Order of two Bloch levels at Γ in an orthorhombic lattice with space group P2₁2₁2₁

A particle in the infinite continuum has H = −∇² + V, with

V = 0.6 C₁ − 0.5 C₂ + 0.3 C₃ − 0.8 C₄
C₁ = cos x sin z
C₂ = sin y cos z
C₃ = sin x cos y
C₄ = sin x sin y sin z

The coordinates are the phases bᵢ·r of the cell's reciprocal basis, so ∇² = ∂x² + 1.5∂y² + 0.5∂z², with energies in units of ħ²b₁²/2m. Reciprocal vectors G = (h, j, l) have integer entries, and |G|² = h² + 1.5j² + 0.5l².

At Bloch vector k = (0, 0, 0), sector A is even under (x, y, z) → (−x, y + π, −z + π), and odd under (−x + π, −y, z + π). Sector B is even under (x + π, −y + π, −z), and odd under (−x + π, −y, z + π). Bound their lowest levels, E_A and E_B, and Δ = E_B − E_A.

Bounds are rounded outwards (lower ones down, upper ones up). Percentages and bounds on Δ come from the printed numbers.

Term by term V ≥ −(0.6×1 + 0.5×1 + 0.3×1 + 0.8×1) = −2.2, and subdividing the cell proves V ≥ v = −1.16.

Sector A has symmetrized waves of kinetic energy 0.5, 1, 1.5, …, of which eleven are needed.

function | kinetic energy t | mean square
f₁ = sin z | 0.5 | 1/2
f₂ = cos x | 1 | 1/2
f₃ = sin x sin y | 2.5 | 1/4
f₄ = sin x cos y sin z | 3 | 1/8
f₅ = cos x sin y cos z | 3 | 1/8
f₆ = cos x cos 2z | 3 | 1/4
f₇ = sin y sin 2z | 3.5 | 1/4
f₈ = cos 2x sin z | 4.5 | 1/4
f₉ = sin x sin y cos 2z | 4.5 | 1/8
f₁₀ = sin 2x cos y | 5.5 | 1/4
f₁₁ = sin 2x sin y sin z | 6 | 1/8

C₁f₁ = (1/2) f₂ − (1/2) f₆
C₂f₁ = (1/2) f₇
C₃f₁ = f₄
C₄f₁ = (1/2) f₃ − (1/2) f₉
Vf₁ = 0.3 f₂ − 0.4 f₃ + 0.3 f₄ − 0.3 f₆ − 0.25 f₇ + 0.4 f₉
C₁f₂ = (1/2) f₁ + (1/2) f₈
C₂f₂ = f₅
C₃f₂ = (1/2) f₁₀
C₄f₂ = (1/2) f₁₁
Vf₂ = 0.3 f₁ − 0.5 f₅ + 0.3 f₈ + 0.15 f₁₀ − 0.4 f₁₁

So f₁ has energy θ = 0.5, and squared couplings (after normalization) w₂ = 0.3² = 0.09, w₃ = 0.4²/2 = 0.08, w₄ = 0.3²/4 = 0.0225, w₆ = 0.3²/2 = 0.045, w₇ = 0.25²/2 = 0.03125 and w₉ = 0.4²/4 = 0.04. Orthogonal to f₁ and f₂, H ≥ t + v ≥ 1.5 − 1.16 = 0.34. So E = 0.23 is a lower bound if the Schur complement of H − E on f₁ and f₂ is nonnegative. Each other function lowers that by at most the product of its couplings over t + v − E, which leaves 1/2 × [[a, b], [b, c]], with
a = 0.27 − 0.08/1.11 − 0.0675/1.61 − 0.03125/2.11 − 0.04/3.11 ≥ 0.1283
c = 0.77 − 0.0625/1.61 − 0.045/3.11 − 0.01125/4.11 − 0.04/4.61 ≥ 0.7052
b = 0.3
As a > 0 and ac ≥ b², E_A ≥ 0.23. From above, f₁ + u f₂ has energy (0.5 + 0.6 u + u²)/(1 + u²), and u = −0.47 gives E_A ≤ 0.360.

Sector B starts at t = 0.5, 1.5, 1.5, …, of which eleven are needed.

function | t | mean square
g₁ = cos z | 0.5 | 1/2
g₂ = sin x sin z | 1.5 | 1/4
g₃ = sin y | 1.5 | 1/2
g₄ = cos x sin y sin z | 3 | 1/8
g₅ = sin x cos y cos z | 3 | 1/8
g₆ = cos x sin 2z | 3 | 1/4
g₇ = sin y cos 2z | 3.5 | 1/4
g₈ = sin x sin y sin 2z | 4.5 | 1/8
g₉ = cos 2y cos z | 6.5 | 1/4
g₁₀ = sin x sin 2y | 7 | 1/4
g₁₁ = sin x cos 2y sin z | 7.5 | 1/8

C₁g₁ = (1/2) g₆
C₂g₁ = (1/2) g₃ + (1/2) g₇
C₃g₁ = g₅
C₄g₁ = (1/2) g₈
Vg₁ = −0.25 g₃ + 0.3 g₅ + 0.3 g₆ − 0.25 g₇ − 0.4 g₈
C₁g₃ = g₄
C₂g₃ = (1/2) g₁ − (1/2) g₉
C₃g₃ = (1/2) g₁₀
C₄g₃ = (1/2) g₂ − (1/2) g₁₁
Vg₃ = −0.25 g₁ − 0.4 g₂ + 0.6 g₄ + 0.25 g₉ + 0.15 g₁₀ + 0.4 g₁₁

Here θ = 0.5, and w₃ = 0.25² = 0.0625, w₅ = 0.3²/4 = 0.0225, w₆ = 0.3²/2 = 0.045, w₇ = 0.25²/2 = 0.03125 and w₈ = 0.4²/4 = 0.04. Keeping g₁ and g₃, with E = 0.245 below 1.5 − 1.16:
a = 0.255 − 0.0675/1.595 − 0.03125/2.095 − 0.04/3.095 ≥ 0.1848
c = 1.255 − 0.08/0.095 − 0.09/1.595 − 0.03125/5.095 − 0.01125/5.595 − 0.04/6.095 ≥ 0.3417
b = −0.25
As a > 0 and ac ≥ b², E_B ≥ 0.245. From above, g₁ + u g₃ has energy (0.5 − 0.5 u + 1.5 u²)/(1 + u²), and u = 0.24 gives E_B ≤ 0.441.

So far −0.115 ≤ Δ ≤ 0.211, which leaves the order open. Now let P project on a sector's n functions of least kinetic energy, listed above or not. Ritz's upper bound ignores the rest. Schur's lower bound keeps the couplings to them, but lowers V to −1.16 among them. Aronszajn's lowers W = V + 1.16 ≥ 0 to WP(PWP)⁻¹PW, and also bounds the second level, which Temple's inequality needs.

sector | n | Ritz (upper) | Schur | Aronszajn | Temple | (upper − best lower)/splitting | time
A | 1 | 0.50 | −0.30 | −0.22 | no bound | 673% | 5 ms
A | 3 | 0.36 | 0.22 | 0.24 | −0.09 | 112% | 5 ms
A | 8 | 0.305 | 0.274 | 0.276 | 0.194 | 27% | 5 ms
A | 20 | 0.28396 | 0.28332 | 0.28334 | 0.27892 | 0.58% | 6 ms
A | 45 | 0.283455 | 0.283418 | 0.283419 | 0.282966 | 0.034% | 11 ms
A | 100 | 0.28342221 | 0.28342215 | 0.28342215 | 0.28342088 | 5.6×10⁻⁵% | 27 ms
B | 1 | 0.50 | 0.13 | 0.17 | no bound | 309% | 5 ms
B | 3 | 0.437 | 0.362 | 0.367 | 0.068 | 65% | 5 ms
B | 8 | 0.410 | 0.382 | 0.383 | 0.312 | 25% | 5 ms
B | 20 | 0.3916 | 0.3901 | 0.3901 | 0.3812 | 1.4% | 6 ms
B | 44 | 0.390388 | 0.390356 | 0.390356 | 0.389962 | 0.030% | 14 ms
B | 98 | 0.39035927 | 0.39035920 | 0.39035920 | 0.39035762 | 6.5×10⁻⁵% | 26 ms

Hence 0.10693699 ≤ Δ ≤ 0.10693712, and A is lower. Among all the levels at this k (uncertified), E_A is band 2 and E_B is band 3.

First-order perturbation theory gives Δ = 0, missing the splitting. Second order gives 0.5 − 0.09/0.5 − 0.08/2 − 0.0675/2.5 − 0.03125/3 − 0.04/4 ≈ 0.23258 for A, which is provably too low, by about 48% of |Δ|. For B it gives 0.5 − 0.0625/1 − 0.0675/2.5 − 0.03125/3 − 0.04/4 ≈ 0.39008, which is provably too low, by about 0.26% of |Δ|.

Against E_B ≈ 0.39036, at n = 8 the Ritz value, 0.40933, is 0.01897 too high and the Schur bound, 0.38223, is 0.00813 too low. The omitted part of the state has mean kinetic energy 4.1 and mean potential −0.1 (uncertified), where the bound assumes −1.16. Giving every omitted function the least of their kinetic energies, 3.5, makes the Schur bound 0.37296, which multiplies its error by 2.1. Using the floor −2.2 instead makes the Schur bound 0.36129, which multiplies its error by 3.6.